Bounds on the magnetization curve of the spin-1/2 Heisenberg antiferromagnet on the orthorhombic lattice, J = (1, 1/2, 3/4)

Spins 1/2 sit on the infinite orthorhombic lattice (a simple cubic lattice with one coupling for each axis). Its 3D cell has one site (A), and A(1,0,0) is A shifted by (1,0,0) cells. Each cell's three bonds form three symmetry classes:
class 1, J₁ = 1: A–A(1,0,0) (making chains)
class 2, J₂ = 1/2: A–A(0,1,0) (making chains)
class 3, J₃ = 3/4: A–A(0,0,1) (making chains)
H = Σ J Sᵢ·Sⱼ − h Σ Sᶻᵢ counts each bond once, with ħ = 1. Bound the ground-state energy per site e at every h ≥ 0, and the field h* at which all spins become polarized.

Decimal bounds and ranges are rounded outwards (lower ends down, upper ends up). Gaps and the trial energy's size come from the rounded bounds.

Let c₁, c₂, c₃ be the mean of ⟨S·S⟩ over each class, and m that of ⟨Sᶻ⟩. Then e = c₁ + (1/2)c₂ + (3/4)c₃ − hm. A piece with total spin T has Tᶻ ≤ T, so any rising line under its levels, plotted against T, is an operator inequality in Tᶻ. Averaged over the piece's symmetry copies, it holds for these means in any state. S₁, S₂, … are a piece's spins as listed, and a sum of spins shares its letter with its quantum number.

The bond A–A(1,0,0) has levels −3/4, 1/4 at T = 0, 1, so c₁ ≥ max[−3/4, 2m − 3/4].
The bond A–A(0,1,0) likewise gives c₂ ≥ max[−3/4, 2m − 3/4].
The bond A–A(0,0,1) likewise gives c₃ ≥ max[−3/4, 2m − 3/4].
(a) On the six-arm star {A, A(1,0,0), A(−1,0,0), A(0,1,0), A(0,−1,0), A(0,0,1), A(0,0,−1)}, K = S₂+…+S₇ and T = S₁+K give S₁·K = (1/2)T(T+1) − (1/2)K(K+1) − 3/8. Its lowest level for each T is −1, −3/2, −2, 3/2 at T = 1/2, 3/2, 5/2, 7/2, and Tᶻ averages to 7m. So
  2c₁ + 2c₂ + 2c₃ ≥ max[−2, (49/2)m − 43/4].
(b) On the square {A, A(1,0,1), A(1,0,0), A(0,0,1)} (opposite corners first), K = S₁+S₂, L = S₃+S₄ and T = K+L give K·L = (1/2)T(T+1) − (1/2)L(L+1) − (1/2)K(K+1). Its lowest level for each T is −2, −1, 1 at T = 0, 1, 2, and Tᶻ averages to 4m. So
  2c₁ + 2c₃ ≥ max[−2, 4m − 2, 8m − 3].

Minimizing e under these, with c₁ ≤ 1/4, c₂ ≤ 1/4, c₃ ≤ 1/4 and |m| ≤ 1/2, gives a broken line:
h | optimal c₁, c₂, c₃ | optimal m | e ≥
0 to 1 | −3/4, 0, −1/4 | 0 | −15/16
1 to 3 | −3/8, −3/8, −1/4 | 3/16 | −3/4 − (3/16)h
3 to 9/2 | −1/4, −1/4, −1/4 | 1/4 | −9/16 − (1/4)h
above 9/2 | 1/4, 1/4, 1/4 | 1/2 | 9/16 − (1/2)h
As e is concave in h, and its slope is at least −1/2, only the corners need proof, each by a positive combination of the inequalities:
  h = 0: e = (1/4)c₁ + (1/2)(c₁ + c₂ + c₃) + (1/4)(c₁ + c₃) ≥ −3/16 − 1/2 − 1/4 = −15/16
  h = 1: e = (1/4)(c₁ − 2m) + (1/2)(c₁ + c₂ + c₃) + (1/4)(c₁ + c₃ − 2m) ≥ −3/16 − 1/2 − 1/4 = −15/16
  h = 3: e = (1/4)(c₁ − 2m) + (1/2)(c₂ − 2m) + (3/4)(c₁ + c₃ − 2m) ≥ −3/16 − 3/8 − 3/4 = −21/16
  h = 9/2: e = (c₁ − 2m) + (1/2)(c₂ − 2m) + (3/4)(c₃ − 2m) ≥ −3/4 − 3/8 − 9/16 = −27/16

Trial states give upper bounds. In the cone state the spins have an azimuth advancing by 180°, 180° and 180° per cell along the axes, and one polar angle θ. So e ≤ −(9/16) sin²θ + (9/16) cos²θ − (1/2)h cos θ, which is least at cos θ = (2/9)h, up to 1.
State 1 has all spins up: c₁ = 1/4, c₂ = 1/4, c₃ = 1/4 and m = 1/2, so e ≤ 9/16 − (1/2)h.

The pieces are added one at a time below. Gaps are relative to 0.562, the size of the trial energy at h = 0. The last column is what the inequalities allow once e is at most the trial energy, before that is rounded.
h | e ≥ from bonds | with (a) | with (b) | e ≤ | gap | m over its saturated value
0 | −1.688 | −1.000 | −0.938 | −0.562 (cone) | 67% | ≤ 0.50
1 | −1.688 | −1.032 | −0.938 | −0.618 (cone) | 57% | ≤ 0.62
2 | −1.688 | −1.167 | −1.125 | −0.784 (cone) | 61% | ≤ 0.73
3 | −1.688 | −1.375 | −1.313 | −1.062 (cone) | 45% | 0.12 to 0.84
4 | −1.688 | −1.584 | −1.563 | −1.451 (cone) | 20% | 0.34 to 0.95

Above h = 9/2 the lower bound equals the polarized state's energy, so h* ≤ 9/2 = 4.5. The cone is lower than that state up to h = 9/2. So h* = 9/2 exactly.